Binary alloy on the hcp lattice, with V₁, V₁′, V₂ and V₄′

The infinite hcp lattice consists of the integer points (x, y, z) with x − y ≡ 0 mod 3 for even z and x − y ≡ 1 mod 3 for odd z, with metric R² = x² + xy + y² + 2z². Each site has an occupation n = 0 or 1, and H = Σ V nᵢnⱼ, counting each pair once, with couplings labelled by symmetry class. A solute atom has n = 1, and a host atom n = 0.

class | R² | example | pairs per site
1 | 3 | (0,0,0) to (1,1,0), Δz = 0 | 3
1′ | 3 | (0,0,0) to (1,0,1), Δz = ±1 | 3
2 | 6 | (0,0,0) to (0,2,1) | 3
4′ | 9 | (0,0,0) to (3,0,0), Δz = 0 | 3

Bound the least energy per site E₀ at each concentration θ from 0 to 1/3, for (V₁, V₁′, V₂, V₄′) = (10, 10, 3, 1).

With spatial averages θ = ⟨n⟩ and P = ⟨nᵢnⱼ⟩, the energy per site is E = 3V₁P₁ + 3V₁′P₁′ + 3V₂P₂ + 3V₄′P₄′. An inequality that holds in every state of a small cluster can be averaged over all the cluster's symmetry images. That makes it a linear constraint on these moments in any configuration, periodic or not. Below, a, b, c, … are the values on a cluster's sites, in order, and brackets give the classes of their pairs. Coexisting domains of two structures attain the chord between their points (θ, E). Kanamori's method proves a chord to be E₀ by writing E minus the chord as a sum of nonnegative terms.

For (10, 10, 3, 1), E = 30P₁ + 30P₁′ + 9P₂ + 3P₄′. A search of periodic cells suggests these structures, with moments (θ, P₁, P₁′, P₂, P₄′):
I: the pure host; (0, 0, 0, 0, 0); E = 0
II: solute atoms only where 4x − y ≡ 0, 7 mod 18 (12-site cell, space group P2₁/m); (1/6, 0, 0, 0, 0); E = 0
III: solute atoms only where y + 2z ≡ 0 mod 4 (8-site cell, space group Pmmn); (1/4, 0, 0, 1/6, 1/12); E = 7/4
IV: solute atoms only where x − y ≡ 0, 4 mod 9 (6-site cell, space group Cmcm); (1/3, 1/9, 0, 1/9, 0); E = 13/3

Chord I–II is exact, as E = 30P₁ + 30P₁′ + 9P₂ + 3P₄′ ≥ 0.
On the regular octahedron a (0,0,0), b (1,1,0), c (−1,2,0), d (1,0,1), e (−1,1,1), f (0,2,1) [ab, ac, bc, de, df, ef in class 1; ad, ae, bd, bf, ce, cf in 1′; af, be, cd in 2], the integer N = a+b+c+d+e+f has ⟨N⟩ = 6θ and ⟨N²⟩ = 6θ + 12P₁ + 12P₁′ + 6P₂, so (N−1)(N−2) ≥ 0 gives L₁ = 1 − 6θ + 6P₁ + 6P₁′ + 3P₂ ≥ 0.
On the 8-site cluster a (0,0,0), b (1,1,0), c (−1,2,0), d (0,3,0), e (1,0,1), f (−1,1,1), g (2,1,1), k (0,2,1), add these lines, whose means follow the arrows:
  −(a + b + c + e + f + k) → −6θ
  ab + ac + bc + bd + cd + ef + eg + ek + fk + gk → 10P₁
  ae + af + be + bk + cf + ck → 6P₁′
  ak + bf + ce − dg → 2P₂
  ad + fg → 2P₄′
Over 2⁸ states the least sum is −1, so L₂ = 1 − 6θ + 10P₁ + 6P₁′ + 2P₂ + 2P₄′ ≥ 0.
Chord II–III is exact, as E − (21θ − 7/2) = 2L₁ + (3/2)L₂ + 3P₁ + 9P₁′ ≥ 0.
On the regular tetrahedron a (2,−1,0), b (0,0,0), c (1,1,0), d (1,0,1) [ab, ac, bc in 1; ad, bd, cd in 1′], N = a+b+c+d has ⟨N⟩ = 4θ and ⟨N²⟩ = 4θ + 6P₁ + 6P₁′, so (N−1)(N−2) ≥ 0 gives L₃ = 1 − 4θ + 3P₁ + 3P₁′ ≥ 0.
On a (2,−1,0), b (0,0,0), c (3,0,0), d (1,1,0), e (1,0,1) [ab, ac, ad, bd, cd in 1; ae, be, de in 1′; ce in 2; bc in 4′], N = a+b+c+d+e has ⟨N⟩ = 5θ and ⟨N²⟩ = 5θ + 10P₁ + 6P₁′ + 2P₂ + 2P₄′, so (N−1)(N−2) ≥ 0 gives L₄ = 1 − 5θ + 5P₁ + 3P₁′ + P₂ + P₄′ ≥ 0.
Chord III–IV is exact, as E − (31θ − 6) = 2L₁ + L₃ + 3L₄ + 6P₁′ ≥ 0.

The formation energies E − 72θ are −12 (II), −65/4 (III) and −59/3 (IV). A linear program at fixed θ also bounds E₀, starting from the range that the one-site moment leaves each term alone (Fréchet's inequalities). The table gives its bound at the θ of II, III and IV as larger clusters are admitted, and the worst gap there, relative to the 11/3 by which IV beats a random arrangement with the same θ, which has E = 8.

θ | 1/6 | 1/4 | 1/3 | gap
each term alone (Fréchet) | 0 | 0 | 0 | 118%
plus L on ≤ 4 sites | 0 | 0 | 10/3 | 48%
plus L on ≤ 5 sites | 0 | 3/4 | 11/3 | 27%
plus L on ≤ 6 sites | 0 | 7/4 | 13/3 | 0
plus L on ≤ 8 sites | 0 | 7/4 | 13/3 | 0

The searches whose results were kept took 0.07 s, with candidate clusters and inequalities already listed.